A moment bootstrap for the Hubbard model on the square lattice of staggered dimers at n = 1

Spin-½ electrons move on an infinite two-dimensional lattice with sites A and B in each cell. Each cell's bonds, with the far end's cell offset in brackets, are of three types:
  α (dimers): A–B, with t = 1
  β (between dimers): B–A(1,0), B–A(0,1), with t = 0.8
  γ (between dimers): B–A(1,1), with t = 0.8
Each site has four bonds.

  H = −Σ_bonds t T_ij + Σ_sites (U/2) q_i²,

with T_ij = Σ_σ (c†_iσ c_jσ + h.c.) and q_i = n_i − 1. Here U = 5. There is n = 1 electron per site, and e is the ground-state energy per site. Which families of operators raise the lower bound on e most?

Bounds on e are rounded outwards (lower ones down, upper ones up). Gaps and percentages come from the rounded bounds.

For any operators O_a, the matrix ⟨O_a† O_b⟩ is positive semidefinite. The expectation values (moments) of a ground state averaged over the symmetries of H, particle–hole included, obey this. So the least energy of all symmetric moments that do, and that have the given density, is a lower bound, which a sum of squares certifies. Sites are named by position, so B10 is site B of cell (1,0). The equation of motion
  [c↑(A11), H] = −0.8 [c↑(B00) + c↑(B01) + c↑(B10)] + 5(n↓(A11) − ½) c↑(A11) − c↑(B11)
suggests which O to try.

Positive density matrices on single bonds, kept throughout, give e ≥ −2.3725. At that optimum the amplitudes g = ⟨c†_i↑ c_j↑⟩ around a site have Σg² = 4 × 0.4693² ≈ 0.881, above Pauli's limit ⟨n↑⟩(1 − ⟨n↑⟩) = 0.500 × 0.500 ≈ 0.250. Operators are taken from windows: those of radius 0 to 3, counted in bonds, around the site A00 hold 1, 5, 13 and 25 sites. Taking as O every c_i and c†_i in the largest window gives −1.3315. That optimum has Σg² = 4 × 0.2134² ≈ 0.182. The site is empty, spin up, spin down or doubly occupied with probabilities 0.024, 0.476, 0.476 and 0.024, for which Cauchy–Schwarz allows 0.476(√0.024 + √0.024)² ≈ 0.046, so no state has these moments. Adding b_iσ = (2n_i,−σ − 1)c_iσ gives −0.7521. With windows of radius 0, 1, 2 and 3 this bound is −2.3725, −0.8672, −0.7729 and −0.7521.

Upper bounds come from trial states. Uncorrelated sites, filled at random so as to minimize just the on-site terms, have energy 0. A Hartree–Fock state (local spins up to 0.41, hardly any net spin) gives e ≤ −0.5179. Separate strips holding 7/8 of the bonds, in matrix-product states of bond dimension 120, give e ≤ −0.5258. A gap is the distance from a lower bound to −0.5258, relative to the energy 0.5258 gained over the uncorrelated sites.

Each round now tries every remaining family and keeps the best. One-site operators fill the window of radius 2, and the others that of radius 1, which has 4 bonds. Here a pair i, j is a bond; a triple i, j, k is any three connected sites; l is two bonds from i; S is the spin. Adjoints and all spin components are included. The 4-site ρ is the density matrix of the sites B00 A01 B01 A11. A ground state also has ⟨[H, O]⟩ = 0, which is tried for number-conserving O of low degree whose equation needs no new moments. Each entry is the rise of the rounded lower bound, in percent of the distance 0.2263 from −0.7521 to the upper bound, and 0 stands for anything under 0.05.
family | new moments at first | round 1 | round 2 | round 3 | round 4 | round 5 | round 6
{n_i, n_i², S_i, c†_i c_j} | 75 | 0 | 0 | 0 | 0.1 | 0 | 0
{c_i c_i, c_i c_j} | 23 | 0 | 0 | 0 | 0.1 | 0 | 0
q_i c_j | 73 | 4.6 | 0.6 | 0.1 | 1.4 | kept | kept
S_i c_j | 73 | 22.8 | kept | kept | kept | kept | kept
c†_i c_j c_j | 70 | 0.4 | 0.2 | 0.1 | 1.0 | 1.8 | 2.4
S_i S_j | 7 | 0 | 0 | 0 | 0 | 0 | 0
S_i b_j | 73 | 9.9 | 2.5 | kept | kept | kept | kept
c†_i c_j c_k | 430 | 1.0 | 1.1 | 1.2 | kept | kept | kept
q_i q_j c_k | 302 | 0 | 0 | 0 | 0.7 | 1.9 | 1.5
c_i c_l | 23 | 0 | 0 | 0 | 0 | 0 | 0
q_i c_l | 101 | 0 | 0 | 0 | 0.3 | 0.1 | 0.4
4-site ρ | 260 | 0 | 0.9 | 1.2 | 0.6 | 0.4 | 0.8
⟨[H, O]⟩ = 0 | 0 | 0 | 0 | 0 | 1.4 | 2.3 | kept
Once c†_i c_j c_k is in, the gain from ⟨[H, O]⟩ = 0 grows from 0% to 1.4%. Once c†_i c_j c_k is in, the gain from q_i c_j grows from 0.1% to 1.4%. Most of what S_i b_j offered in round 1 is also supplied by S_i c_j. Most of what q_i c_j offered in round 1 is also supplied by S_i c_j.

In the ladder each row adds to those above it. The last columns are some uncertified means at one optimum. Sums and limits use their unrounded values.
added | moments | largest matrix | seconds for this solve alone | lower bound | gap | q_i² | T_ij on α | T_ij on β | T_ij on γ | S_i·S_j on β | Σg² | its Cauchy–Schwarz limit
bonds only | 19 | 4 | <0.1 | −2.3725 | 351% | 0.328 | 1.877 | 1.877 | 1.877 | −0.504 | 0.881 | 0.220
c_i | 37 | 25 | <0.1 | −1.3315 | 153% | 0.048 | 0.854 | 0.854 | 0.854 | −0.714 | 0.182 | 0.046
b_i | 82 | 50 | <0.1 | −0.7521 | 43% | 0.156 | 0.835 | 0.603 | 0.608 | −0.384 | 0.112 | 0.132
S_i c_j | 155 | 58 | <0.1 | −0.7006 | 33% | 0.177 | 0.856 | 0.591 | 0.606 | −0.224 | 0.112 | 0.146
S_i b_j | 222 | 66 | 0.1 | −0.6950 | 32% | 0.180 | 0.855 | 0.592 | 0.610 | −0.208 | 0.113 | 0.148
c†_i c_j c_k | 678 | 102 | 0.5 | −0.6922 | 32% | 0.181 | 0.856 | 0.591 | 0.609 | −0.185 | 0.113 | 0.148
q_i c_j | 737 | 110 | 0.7 | −0.6891 | 31% | 0.181 | 0.852 | 0.593 | 0.607 | −0.188 | 0.112 | 0.149
⟨[H, O]⟩ = 0 | 737 | 110 | 0.7 | −0.6839 | 30% | 0.200 | 0.889 | 0.611 | 0.625 | −0.173 | 0.120 | 0.160
c†_i c_j c_j | 796 | 118 | 1 | −0.6784 | 29% | 0.201 | 0.891 | 0.608 | 0.620 | −0.177 | 0.120 | 0.160
all the others at once | 1515 | 148 | 4 | −0.6750 | 28% | 0.198 | 0.888 | 0.601 | 0.614 | −0.173 | 0.118 | 0.159
A spin with four neighbours has Σ_j S_i·S_j ≥ −1.5. In the row 'b_i', a site holds a spin with probability 0.844, which allows −1.266, yet the sum is −1.616. The later rows respect this to 0.01.

From the bound −0.6784 after round 6, leaving out c_i costs 0.1741; b_i costs 0.0703; S_i c_j costs 0.0277; c†_i c_j c_k costs 0.0109; q_i c_j costs 0.0076; ⟨[H, O]⟩ = 0 costs 0.0066; c†_i c_j c_j costs 0.0055; S_i b_j costs 0.0047.

The gap 0.1492 of the best bound splits among the terms of H by the difference of their uncertified means:
term | coefficient per site | mean in the bound | in the best trial state | part of the gap
q_i² | 2.5 | 0.19800 | 0.15234 | −0.1142
T_ij on α bonds | −0.5 | 0.88778 | 0.90058 | −0.0064
T_ij on β bonds | −0.8 | 0.60066 | 0.36686 | 0.1870
T_ij on γ bonds | −0.4 | 0.61387 | 0.40725 | 0.0826
These approximate parts add up to 0.1490.

Result: −0.6750 ≤ e ≤ −0.5258, a gap of 28%. The best mean-field energy found, −0.5179, is too high by 0.0079 to 0.1571.